Bounds from closed walks for the attractive Hubbard model on the stacked square-octagon lattice at n = 1

Spin-½ electrons move on an infinite three-dimensional lattice with sites A, B, C and D in each cell. Each cell's bonds, with the far end's cell offset in brackets, are of three types:
  α (in squares): A–B, A–D, B–C, C–D
  β (between squares): A–C(1,0,0), B–D(0,1,0)
  γ (between layers): A–A(0,0,1), B–B(0,0,1), C–C(0,0,1), D–D(0,0,1)
Each site has five bonds.

  H = −Σ_bonds t T_ij + Σ_sites U d_i,

with T_ij = Σ_σ (c†_iσ c_jσ + h.c.), n_i = n_i↑ + n_i↓ and d_i = n_i↑ n_i↓. Here t = 1 and U = −4. There is n = 1 electron per site, and e is the ground-state energy per site. What do closed walks prove about e and ⟨d⟩?

Bounds are rounded outwards (lower ones down, upper ones up), and a tiny safety margin can shift even round values. Gaps come from the printed bounds.

The Langer–Mattis bound. The lattice is bipartite, so averaging over particle–hole conjugation makes every ⟨n_iσ⟩ = ½. Then b_iσ = (2n_i,−σ − 1)c_iσ has {b, b†} = 1 and ⟨{c, b†}⟩ = 0, so c and b obey Pauli's principle as two orbitals would. Since d = (c†b + b†c)/4 + n_σ/2, H is quadratic in them apart from U/4 per site, and a level ε of the hopping matrix gives the block [[ε, −0.5], [−0.5, 0]] for each spin. Filling the negative levels gives
  e ≥ −1 − avg √(ε² + 1),
where avg is the mean over that matrix's spectrum. The Fermi sea in a staggered potential ±Δ, averaged over its sign, has ⟨d_i⟩ = ¼ + m_i², m_i being its staggered shift of ⟨n_i↑⟩. With |U|m² ≥ 2Δm − Δ²/|U|,
  e ≤ −1 + Δ²/4 − avg √(ε² + Δ²).

At wave vector k the levels solve ε⁴ + (8 cos k₃)ε³ + (6 + 12 cos 2k₃)ε² + (4 cos k₁ + 4 cos k₂ + 8 cos 3k₃)ε − 5 − 2 cos(k₁ + k₂) + 4 cos(k₁ + k₃) + 4 cos(k₁ − k₃) − 2 cos(k₁ − k₂) + 4 cos(k₂ + k₃) + 4 cos(k₂ − k₃) − 4 cos 2k₃ + 2 cos 4k₃ = 0. Let w count the walks of j steps to each site. Then Σw², averaged over the start, is M_2j = avg ε^2j.
  From A (and likewise B, C and D), by j:
    1: 1 on A(0,0,−1), B, D, A(0,0,1), C(1,0,0). Σw² = 5.
    2: 5 on A; 2 on B(0,0,−1), D(0,0,−1), C, B(0,0,1), D(0,0,1), C(1,0,−1), C(1,0,1); 1 on B(0,−1,0), A(0,0,−2), A(0,0,2), D(0,1,0), B(1,0,0), D(1,0,0). Σw² = 59.
    3: 12 on 4 sites; 11 on C(1,0,0); 6 on C(0,0,−1), C(0,0,1); 3 on 14 sites; 2 on A(−1,0,0), A(1,0,0); 1 on 8 sites. Σw² = 911.
    4: 59 on A; 38 on C; 36 on 4 sites; 32 on C(1,0,−1), C(1,0,1); 22 on A(0,0,−2), A(0,0,2); 20 on 4 sites; 12 on C(0,0,−2), C(0,0,2); 8 on 4 sites; 6 on 8 sites; 4 on 18 sites; 2 on 7 sites; 1 on 6 sites. Σw² = 15879.
    5: 189 on B, D; 185 on A(0,0,−1), A(0,0,1); 163 on C(1,0,0); 130 on C(0,0,−1), C(0,0,1); 80 on 4 sites; 70 on 10 sites; 58 on A(−1,0,0), A(1,0,0); 35 on A(0,0,−3), A(0,0,3); 32 on A(0,−1,0), A(0,1,0); 31 on 4 sites; 20 on 6 sites; 10 on 34 sites; 5 on 14 sites; 4 on C(−1,0,0); 3 on 4 sites; 2 on 4 sites; 1 on 6 sites. Σw² = 296155.
Carried on to j = 6, this gives M_2 = 5, M_4 = 59, M_6 = 911, M_8 = 15879, M_10 = 296155 and M_12 = 5771465.

In x = ε², the square root has negative even derivatives and positive odd ones. So Gauss's quadrature overestimates its mean, and Radau's, with an extra node at x = 0, underestimates it.
  One Gauss node, at M_2: e ≥ −1 − √(5 + 1) ≥ −3.4495.
  One Radau node, at M_4/M_2 = 11.8 with weight M_2²/M_4 = 25/59, and Δ = 1.5: −1 + 0.5625 − (34/59) × 1.5 − (25/59)√(11.8 + 2.25) gives e ≤ −2.8901.
More nodes are zeros of the orthogonal polynomials P_(j+1) = εP_j − a_j P_(j−1), with a_j = 5, 6.8, 537/85, 52595/9129, ≈6.2147, ≈6.4031. Numbers marked ≈ are rounded from exact fractions, which the later steps use. An equation with ≈ has rounded coefficients, and the nodes solve the exact one. Each sum is of weight × square root, and its bound is certified from unrounded values.
  Gauss, to M_6: 17x² − 308x + 537 = 0 at 1.95431 and 16.16333; 0.78565 × 1.71881 + 0.21435 × 4.14286 ≈ 2.23841, so e ≥ −3.2385.
  Radau, to M_8, Δ = 1.34: 537x² − 12823x + 53470 = 0 at 5.38361 and 18.49535; 0.39346 × 1.34000 + 0.47425 × 2.67940 + 0.13229 × 4.50455 ≈ 2.39385, so e ≤ −2.9449.
  Gauss, to M_10: x³ − 30.094x² + 212.17x − 196.31 ≈ 0 at 1.08672, 9.05317 and 19.95375; 0.62946 × 1.44455 + 0.28234 × 3.17067 + 0.08820 × 4.57753 ≈ 2.20823, so e ≥ −3.2083.
  Radau, to M_12, Δ = 1.29: x³ − 36.497x² + 365.07x − 833.88 ≈ 0 at 3.24113, 12.24571 and 21.00995; 0.30083 × 1.29000 + 0.45378 × 2.21478 + 0.18557 × 3.72959 + 0.05982 × 4.76173 ≈ 2.37004, so e ≤ −2.9540.
Walks of 16 steps give −3.2010 ≤ e ≤ −2.9562, and of 24 steps give −3.1982 ≤ e ≤ −2.9569, and of 32 steps give −3.1979 ≤ e ≤ −2.9570, in <0.1 s. By Radau's rule the lower formula is at most −3.1977.

Anderson's bound instead spreads one cell of H − μN over equivalent terms of an operator h on the sites A000 A001 B001 D001 A002 C101, numbered from 1, and takes its lowest level over all particle numbers. Sites are named by position, so B100 is site B of cell (1,0,0). The best weights, at μ = −2, round to
  h = −4(T_23 + T_24)/2 − 2 T_26 − 4(T_12 + T_25)/2 − 16 d_2 + 8 n_2.
With 0, 1, 2, … electrons the lowest levels are about 0.00, −2.00, −5.798, −5.798, −5.798, −5.798, −5.798, −5.798, −5.798, −5.798, −5.798, −2.00, 0.00. The proved minimum gives e ≥ [−5.7980 − 2 × 4]/4 = −3.4495.
Below, U varies, and the best bounds' gap is relative to U/2 minus the upper bound.
U | Langer–Mattis | cluster | upper bound | gap
−1 | −2.1296 | −2.5001 | −2.0773 | 3.3%
−2 | −2.4564 | −2.7913 | −2.3405 | 8.6%
−4 | −3.1979 | −3.4495 | −2.9570 | 25%
−8 | −4.8704 | −5.0001 | −4.5711 | 52%
−16 | −8.5440 | −8.5352 | −8.3046 | 76%
The cluster is better at U = −16. At large |U| the two formulas tend to U/2 − 10/|U| and U/2 − 5/|U|.

Thus, at U = −4, −3.1979 ≤ e ≤ −2.9570. The lower bound comes from walks of 32 steps, by a separate certificate that is not shown. Since e is concave in U with slope ⟨d⟩, the chord to U = 0 gives ⟨d⟩ ≥ (−1.8506 + 2.9570)/4 ≥ 0.276, and that to U = −16 gives ⟨d⟩ ≤ (−2.9570 + 8.5352)/12 ≤ 0.465. The bound −1.8506 at U = 0 is from the same Gauss rule. Uncertified, the lower formula's slope is 0.392.